The minimal polynomial of five Pauli strings on four qubits

Each site has a spin ½ with Pauli matrices X, Y, Z, and a string is a product of these. Without writing a matrix, find the lowest eigenvalue E₀ of
  (a) H = −4Y₁Z₄ − 2Y₂Y₃ + 2Y₂X₄ − 4X₃X₄ + 3Z₃X₄
  (b) H = −Y₁Z₄ + Y₂Y₃ − Y₂X₄ + X₃X₄ − Z₃X₄
  (c) H = −2Y₁Z₄ − 2Y₂Y₃ − 2Y₂X₄ + 3X₃X₄ + Z₃X₄

(a) In H², only commuting pairs leave cross terms:
  2(−4Y₁Z₄)(−2Y₂Y₃) = 16Y₁Y₂Y₃Z₄
  2(−2Y₂Y₃)(2Y₂X₄) = −8Y₃X₄
  2(2Y₂X₄)(−4X₃X₄) = −16Y₂X₃
  2(2Y₂X₄)(3Z₃X₄) = 12Y₂Z₃
Multiplying on,
  H² = 49 + 16Y₁Y₂Y₃Z₄ − 8Y₃X₄ − 16Y₂X₃ + 12Y₂Z₃
  H³ = −228Y₁Z₄ − 178Y₂Y₃ + 214Y₂X₄ − 228X₃X₄ + 171Z₃X₄ − 64Y₁Y₂Z₃Y₄ − 48Y₁Y₂X₃Y₄ + 64Y₁Y₂X₃Z₄ − 48Y₁Y₂Z₃Z₄
  H⁴ = 3121 + 1568Y₁Y₂Y₃Z₄ − 784Y₃X₄ − 1568Y₂X₃ + 1176Y₂Z₃

Try H⁴ = a + bH + cH² + dH³. Four of the coefficients require
  Y₁Y₂Y₃Z₄: 16c = 1568
  Y₁Y₂Z₃Y₄: −64d = 0
  constant: a + 49c = 3121
  Y₁Z₄: −4b − 228d = 0
The only solution is a = −1681, b = 0, c = 98, d = 0, and it fits every string. No lower degree works, so the eigenvalues are exactly the roots of x⁴ − 98x² + 1681 = (x² − 4x − 41)(x² + 4x − 41). The factor x² + 4x − 41 first vanishes at −2 − 3√5 ≈ −8.71 and x² − 4x − 41 first vanishes at 2 − 3√5 ≈ −4.71. The lowest root is −2 − 3√5 ≈ −8.7082.

Dividing out that root leaves q(x) = x³ + (−2 − 3√5)x² + (−49 + 12√5)x − 82 + 123√5, with q(E₀) = −720 − 96√5, and the projector on the lowest level is
  q(H)/q(E₀) = (1/4)[1 + (4√5/15)Y₁Z₄ + (16/41 + 10√5/123)Y₂Y₃ + (−25/41 − 32√5/615)Y₂X₄ + (4√5/15)X₃X₄ − (√5/5)Z₃X₄ + (4√5/15)Y₁Y₂Y₃Z₄ − (2√5/15)Y₃X₄ − (4√5/15)Y₂X₃ + (√5/5)Y₂Z₃ + (16/41 − 32√5/615)Y₁Y₂Z₃Y₄ + (12/41 − 8√5/205)Y₁Y₂X₃Y₄ + (−16/41 + 32√5/615)Y₁Y₂X₃Z₄ + (12/41 − 8√5/205)Y₁Y₂Z₃Z₄].
Its trace is 16·(1/4) = 4, the number of ground states, and each coefficient in the bracket is that string's mean over them. As a check, ⟨H⟩ = −4·(4√5/15) − 2·(16/41 + 10√5/123) + 2·(−25/41 − 32√5/615) − 4·(4√5/15) + 3·(−√5/5) = −2 − 3√5.

(b) The cross terms are
  2(−Y₁Z₄)(Y₂Y₃) = −2Y₁Y₂Y₃Z₄
  2(Y₂Y₃)(−Y₂X₄) = −2Y₃X₄
  2(−Y₂X₄)(X₃X₄) = −2Y₂X₃
  2(−Y₂X₄)(−Z₃X₄) = 2Y₂Z₃
Multiplying on,
  H² = 5 − 2Y₁Y₂Y₃Z₄ − 2Y₃X₄ − 2Y₂X₃ + 2Y₂Z₃
  H³ = −7Y₁Z₄ + 9Y₂Y₃ − 11Y₂X₄ + 7X₃X₄ − 7Z₃X₄ − 2Y₁Y₂Z₃Y₄ − 2Y₁Y₂X₃Y₄ + 2Y₁Y₂X₃Z₄ − 2Y₁Y₂Z₃Z₄
  H⁴ = 41 − 20Y₁Y₂Y₃Z₄ − 20Y₃X₄ − 20Y₂X₃ + 20Y₂Z₃

Try H⁴ = a + bH + cH² + dH³. Four of the coefficients require
  Y₁Y₂Y₃Z₄: −2c = −20
  Y₁Y₂Z₃Y₄: −2d = 0
  constant: a + 5c = 41
  Y₁Z₄: −b − 7d = 0
The only solution is a = −9, b = 0, c = 10, d = 0, which fits every string and gives x⁴ − 10x² + 9 = (x − 3)(x − 1)(x + 1)(x + 3). The lowest root is −3.

Now q(x) = x³ − 3x² − x + 3, with q(E₀) = −48, and
  q(H)/q(E₀) = (1/4)[1 + (1/2)Y₁Z₄ − (2/3)Y₂Y₃ + (5/6)Y₂X₄ − (1/2)X₃X₄ + (1/2)Z₃X₄ − (1/2)Y₁Y₂Y₃Z₄ − (1/2)Y₃X₄ − (1/2)Y₂X₃ + (1/2)Y₂Z₃ + (1/6)Y₁Y₂Z₃Y₄ + (1/6)Y₁Y₂X₃Y₄ − (1/6)Y₁Y₂X₃Z₄ + (1/6)Y₁Y₂Z₃Z₄].
Its trace is 16·(1/4) = 4. As a check, ⟨H⟩ = −1/2 − 2/3 − 5/6 − 1/2 − 1/2 = −3.

(c) The cross terms are
  2(−2Y₁Z₄)(−2Y₂Y₃) = 8Y₁Y₂Y₃Z₄
  2(−2Y₂Y₃)(−2Y₂X₄) = 8Y₃X₄
  2(−2Y₂X₄)(3X₃X₄) = −12Y₂X₃
  2(−2Y₂X₄)(Z₃X₄) = −4Y₂Z₃
Multiplying on,
  H² = 22 + 8Y₁Y₂Y₃Z₄ + 8Y₃X₄ − 12Y₂X₃ − 4Y₂Z₃
  H³ = −60Y₁Z₄ − 76Y₂Y₃ − 100Y₂X₄ + 90X₃X₄ + 30Z₃X₄ + 24Y₁Y₂Z₃Y₄ − 8Y₁Y₂X₃Y₄ + 24Y₁Y₂X₃Z₄ + 8Y₁Y₂Z₃Z₄
  H⁴ = 772 + 352Y₁Y₂Y₃Z₄ + 352Y₃X₄ − 528Y₂X₃ − 176Y₂Z₃

Try H⁴ = a + bH + cH² + dH³. Four of the coefficients require
  Y₁Y₂Y₃Z₄: 8c = 352
  Y₁Y₂Z₃Y₄: 24d = 0
  constant: a + 22c = 772
  Y₁Z₄: −2b − 60d = 0
The only solution is a = −196, b = 0, c = 44, d = 0, which fits every string and gives x⁴ − 44x² + 196 = (x² − 4x − 14)(x² + 4x − 14). The factor x² + 4x − 14 first vanishes at −2 − 3√2 ≈ −6.24 and x² − 4x − 14 first vanishes at 2 − 3√2 ≈ −2.24. The lowest root is −2 − 3√2 ≈ −6.2426.

Now q(x) = x³ + (−2 − 3√2)x² + (−22 + 12√2)x − 28 + 42√2, with q(E₀) = −288 − 96√2, and
  q(H)/q(E₀) = (1/4)[1 + (√2/3)Y₁Z₄ + (2/7 + 5√2/21)Y₂Y₃ + (5/7 + 2√2/21)Y₂X₄ − (√2/2)X₃X₄ − (√2/6)Z₃X₄ + (√2/3)Y₁Y₂Y₃Z₄ + (√2/3)Y₃X₄ − (√2/2)Y₂X₃ − (√2/6)Y₂Z₃ + (−3/7 + √2/7)Y₁Y₂Z₃Y₄ + (1/7 − √2/21)Y₁Y₂X₃Y₄ + (−3/7 + √2/7)Y₁Y₂X₃Z₄ + (−1/7 + √2/21)Y₁Y₂Z₃Z₄].
Its trace is 16·(1/4) = 4. As a check, ⟨H⟩ = −2·(√2/3) − 2·(2/7 + 5√2/21) − 2·(5/7 + 2√2/21) + 3·(−√2/2) − √2/6 = −2 − 3√2.